Nine strictly correlated electrons in a harmonic dot

In the continuous plane, nine electrons have the angle-averaged density ρ of oscillator orbitals of unit length. By radial nodes and angular momentum, the occupations are 1 in (0, 0), 2 in (0, 1), 2 in (0, 2), 1 in (1, 0), 2 in (0, 3) and 1 in (1, 1). Pairs at distance d repel with w = 1/d − 1/√(d² + 4). V is the least mean repulsion of any plan, a joint distribution of the 9 positions with density ρ.

Bounds on V are rounded outwards (lower ones down, upper ones up), and percentages come from the printed numbers unless stated otherwise.

A first bound uses only ∫r²ρ = 1·1 + 2·2 + 2·3 + 1·3 + 2·4 + 1·4 = 26. As Σ_{i<j} d² = 9Σ|r_i|² − |Σr_i|², the mean d² of the 36 pairs is at most (1/4)·26 = 6.5, and since w is falling and convex in d², V is at least 36 times w at that d²: V ≥ 3.01.

Upper bounds. The mean number N(r) within r is 1, 2, … at r = 0.716, 1.03, 1.28, 1.49, 1.68, 1.87, 2.09, 2.37. Cut ρ into 1800 thin annuli of equal weight, deal them into 200 equally likely configurations, optimize each one's angles and rotate it at random. Placing electrons at N(r) = t, 1 + t, 2 + t, … for 0 < t < 1 gives V ≤ 5.5574, the zigzag t, 2 − t, 2 + t, 4 − t, 4 + t, … gives 5.5071, and annealing the deal gives 5.4887 (7 s).

Lower bounds. Suppose w ≥ g = u(r) + u(r′) + Σ_{l≤L} K_l(r, r′) cos lθ at all radii and mutual angles θ, where each kernel K_l is positive semidefinite. Summed over all pairs and self-pairs, its term is a sum of squared multipole moments, which average at least those of ρ (zero for l > 0). So V ≥ 8∫ρu + ½∬ρρK₀ − ½Σ∫ρK_l(r, r). A semidefinite program finds g in 18 radial splines, and interval arithmetic checks it everywhere, lowering it slightly where needed. Gaps to the best plan are relative to its repulsion:
L | unknowns | V ≥ | gap | time | g at r = r′ = 1.6
0 | 171 | 2.5759 | 53% | 5 s | 0.0475
1 | 342 | 4.2628 | 22% | 5 s | 0.1085 + 0.0954 cos θ
2 | 513 | 5.0543 | 7.9% | 6 s | 0.1630 + 0.1782 cos θ + 0.0627 cos 2θ
3 | 684 | 5.3697 | 2.2% | 10 s | 0.2032 + 0.2396 cos θ + 0.1083 cos 2θ + 0.0343 cos 3θ
4 | 855 | 5.4611 | 0.50% | 8 s | 0.2293 + 0.2808 cos θ + 0.1410 cos 2θ + 0.0575 cos 3θ + 0.0155 cos 4θ
6 | 1197 | 5.4746 | 0.26% | 10 s | 0.2399 + 0.2978 cos θ + 0.1549 cos 2θ + 0.0682 cos 3θ + 0.0231 cos 4θ + 0.0044 cos 5θ
8 | 1539 | 5.4752 | 0.25% | 15 s | 0.2401 + 0.2980 cos θ + 0.1550 cos 2θ + 0.0685 cos 3θ + 0.0231 cos 4θ + 0.0045 cos 5θ + 0.0001 cos 7θ + 0.0002 cos 8θ
Terms of g under 0.00005 in size are left out.

So 5.4752 ≤ V ≤ 5.4887. What follows is uncertified. In the best plan, multipole fluctuations account for 10% of the unrounded gap (l = 0), 7% (l = 1), 9% (l = 2), 5% (l = 3), 3% (l = 4) and 2% (l = 6). The rest is any other l, w − g on the plan's pairs, and discretization.

The bound's derivative approximates the Kantorovich potential v = δV/δρ; a trap −v would balance the repulsion. The last three columns are averages over the best plan, for an electron at r and for the count within r:
r | N(r) | ρ | v − v(2.9) | outward force | distance to nearest neighbour | count's variance
0.32 | 0.20 | 0.63 | 1.83 | 0.19 | 1.3 | 0.16
0.55 | 0.60 | 0.62 | 1.77 | 0.36 | 1.3 | 0.24
0.87 | 1.45 | 0.58 | 1.61 | 0.60 | 1.4 | 0.26
1.1 | 2.26 | 0.56 | 1.45 | 0.76 | 1.4 | 0.62
1.3 | 3.10 | 0.55 | 1.28 | 0.91 | 1.4 | 0.25
1.5 | 4.06 | 0.54 | 1.08 | 1.0 | 1.3 | 0.19
1.7 | 5.10 | 0.49 | 0.885 | 0.99 | 1.4 | 0.55
1.8 | 5.62 | 0.46 | 0.788 | 0.95 | 1.4 | 0.63
2 | 6.61 | 0.37 | 0.603 | 0.88 | 1.4 | 0.24
2.2 | 7.45 | 0.27 | 0.434 | 0.81 | 1.5 | 0.25
2.5 | 8.32 | 0.13 | 0.219 | 0.65 | 1.6 | 0.39
2.9 | 8.84 | 0.036 | 0 | 0.46 | 1.9 | 0.18

How closely the rounded series for g follow w at r = r′ = 1.6:
θ | w | L = 1 | L = 2 | L = 4 | L = 8
15° | 1.9047 | 0.2006 | 0.3894 | 0.6711 | 0.7232
30° | 0.7455 | 0.1911 | 0.3487 | 0.5352 | 0.5600
45° | 0.3902 | 0.1760 | 0.2890 | 0.3717 | 0.3764
60° | 0.2346 | 0.1562 | 0.2208 | 0.2340 | 0.2338
75° | 0.1552 | 0.1332 | 0.1548 | 0.1470 | 0.1503
90° | 0.1108 | 0.1085 | 0.1003 | 0.1038 | 0.1084
105° | 0.0845 | 0.0838 | 0.0626 | 0.0829 | 0.0844
120° | 0.0682 | 0.0608 | 0.0426 | 0.0682 | 0.0682
150° | 0.0519 | 0.0259 | 0.0400 | 0.0489 | 0.0519
180° | 0.0475 | 0.0131 | 0.0475 | 0.0475 | 0.0473

Each program's dual is a relaxed pair distribution. In any plan 9 + 2⟨Σ_{i<j} cos lθ⟩ is a mean square, but these distributions need to keep it nonnegative only for l ≤ L:
l | L = 1 | L = 2 | L = 4 | L = 8 | plan
1 | 0.4 | 0.1 | 0.03 | 0.1 | 0.1
2 | −57 | 2.1 | 1.1 | 0.9 | 0.8
3 | 33 | −46 | 3.0 | 4 | 4
4 | 62 | 40 | 1.0 | 1.2 | 1.0
5 | −25 | 14 | −18 | 0.6 | 0.8
6 | −28 | 46 | 48 | 20 | 28

Some of the plan's configurations, as radii and angles from the outermost, with their repulsion before rounding:
2.8 at 0°, 2.6 at 72°, 1.7 at 161°, 1.6 at 270°, 1.6 at 215°, 1.3 at 325°, 1.2 at 107°, 1.2 at 33°, 0.23 at 222°: repulsion 5.45
2.4 at 0°, 2.3 at 70°, 1.8 at 161°, 1.8 at 268°, 1.7 at 214°, 1.2 at 319°, 1.2 at 110°, 1.0 at 34°, 0.39 at 216°: repulsion 5.58
2.6 at 0°, 2.2 at 142°, 2.0 at 71°, 1.9 at 251°, 1.5 at 311°, 1.4 at 193°, 1.1 at 21°, 0.90 at 114°, 0.50 at 258°: repulsion 5.49
2.3 at 0°, 2.3 at 137°, 2.0 at 248°, 1.9 at 68°, 1.5 at 308°, 1.5 at 189°, 0.92 at 19°, 0.90 at 117°, 0.60 at 249°: repulsion 5.54
2.6 at 0°, 2.1 at 130°, 2.1 at 241°, 1.8 at 64°, 1.6 at 304°, 1.4 at 184°, 0.99 at 8°, 0.76 at 110°, 0.68 at 253°: repulsion 5.47